Barta's bound for the XXZ model on a polyhedron of 20 triangles and 4 quadrilaterals

For 16 spins 1/2, H = Σ (−SᵢˣSⱼˣ − SᵢʸSⱼʸ + SᵢᶻSⱼᶻ) over 38 bonds: the path 1–2–…–16, 1–4, 1–8, 2–4, 2–8, 2–15, 3–12, 3–15, 3–16, 4–6, 4–7, 5–12, 6–11, 6–12, 7–10, 7–11, 8–10, 8–15, 9–14, 10–14, 11–14, 12–16, 13–16, 14–16. Bound the lowest energy E with total Sᶻ = 0, and the step from E to the lowest energy with Sᶻ = 1.

Bounds are rounded outwards (lower ones down, upper ones up) unless marked “about”. Errors and the step's range come from the printed bounds.

Every exchange element is −1/2, though the graph has odd loops, so E ≥ min Hψ/ψ for any ψ > 0 on the 12,870 configurations with 8 spins down. If a counts antiparallel bonds, ψ = 1 has Hψ/ψ = 9.5 − a. As a is at most 28 and averages 38×2×8×8/(16×15) = 304/15, −18.5 ≤ E ≤ −10.766.

Take ψ = tᵃ with t = 1.19. Exchanging an antiparallel bond's spins adds −½t^(the change in a) to the diagonal energy. The worst configuration at each a:
a | configurations | down spins of the worst | Hψ/ψ
28 | 2 | {1,3,5,7,9,11,13,15} | −4.5 − ½(12t⁻² + 16t⁻³) ≥ −13.485
26 | 108 | {2,3,5,6,8,10,13,14} | −3.5 − ½(4 + 8t⁻¹ + 5t⁻² + 8t⁻³ + t⁻⁴) ≥ −13.250
25 | 336 | {2,3,5,7,8,9,11,13} | −3 − ½(3t + 5 + 5t⁻¹ + 5t⁻² + 6t⁻³ + t⁻⁴) ≥ −13.181
24 | 946 | {1,3,6,8,10,12,13,15} | −2.5 − ½(8t + 4t⁻¹ + 12t⁻²) ≥ −13.178
23 | 1424 | {2,3,4,5,9,10,11,13} | −2 − ½(3t² + 6t + 4 + 4t⁻¹ + 2t⁻² + 4t⁻³) ≥ −13.268
22 | 1408 | {2,3,6,7,8,9,12,13} | −1.5 − ½(2t³ + 6t + 10 + 4t⁻¹) ≥ −13.436
21 | 2032 | {2,3,4,5,7,9,10,13} | −1 − ½(2t³ + 5t² + 4t + 4 + 6t⁻¹) ≥ −13.127
20 | 2098 | {2,3,5,8,9,10,12,13} | −0.5 − ½(4t³ + 3t² + 8t + 5) ≥ −13.255
19 | 1504 | {2,3,4,6,7,10,11,13} | −½(t⁵ + 3t³ + 5t² + 5t + 2 + 2t⁻¹ + t⁻³) ≥ −12.374
18 | 1060 | {1,2,5,8,9,10,12,13} | 0.5 − ½(2t⁵ + 2t³ + 6t² + 8t) ≥ −12.580
17 | 752 | {1,2,4,5,8,9,12,13} | 1 − ½(t⁴ + 7t³ + 4t² + 3t + 2t⁻¹) ≥ −11.359
16 | 644 | {1,6,7,8,10,11,12,13} | 1.5 − ½(4t⁵ + 4t³ + 4t² + 4t) ≥ −11.856
15 | 240 | {1,2,3,4,6,7,10,11} | 2 − ½(2t⁵ + 2t⁴ + 4t³ + 3t² + 3t + t⁻¹) ≥ −10.092
14 | 160 | {1…6,9,12} | 2.5 − ½(t⁷ + 5t⁴ + 6t³ + t² + t⁻¹) ≥ −10.387
13 | 48 | {1,2,4,5,6,7,10,11} | 3 − ½(t⁷ + 2t⁵ + t⁴ + 4t³ + 2t² + t + 2t⁻¹) ≥ −8.301
12 | 108 | {1,4…10} | 3.5 − ½(2t⁷ + 4t⁵ + t⁴ + 2t³ + 3t²) ≥ −9.465
So E ≥ −13.485. Raising t worsens the row a = 22, and lowering it a = 28. Numerically, those values of a hold 14% and 0.35% of the true state's weight.

For comparison, H is half the sum of the stars of 3, 5 and 6 bonds around every site, with the minima −(3 + 2)/4, −(5 + 2)/4 and −(6 + 2)/4, so E ≥ ½(−4×1.25 − 8×1.75 − 4×2) = −13.5.

The eigenvector certifies −12.24881 ≤ E ≤ −12.24880. Barta's and Rayleigh's bounds, each optimized, with parameters counted after symmetry and errors relative to that upper end:
  tᵃ (1 parameter, 0.1 s): −13.448 (9.8%) and −12.147 (0.83%)
  a factor per bond (6 parameters, 0.2 s): −13.122 (7.1%) and −12.192 (0.46%)
  + pairs at distance 2 (17 parameters, 0.4 s): −12.653 (3.3%) and −12.2407 (0.066%)
  + all pairs (19 parameters, 0.2 s): −12.652 (3.3%) and −12.2412 (0.062%)
Rayleigh's best t is about 1.245, and at its unrounded value Barta's bound is about −14.2.

With 7 spins down, such functions give [−12.383, −11.9518]. So by them alone the step lies between −12.383 + 12.2412 = −0.1418 and −11.9518 + 12.652 = 0.7002, which doesn't even show its sign. That sector's eigenvector certifies [−11.95995, −11.95994], and the two eigenvectors narrow the difference to [0.28885, 0.28887].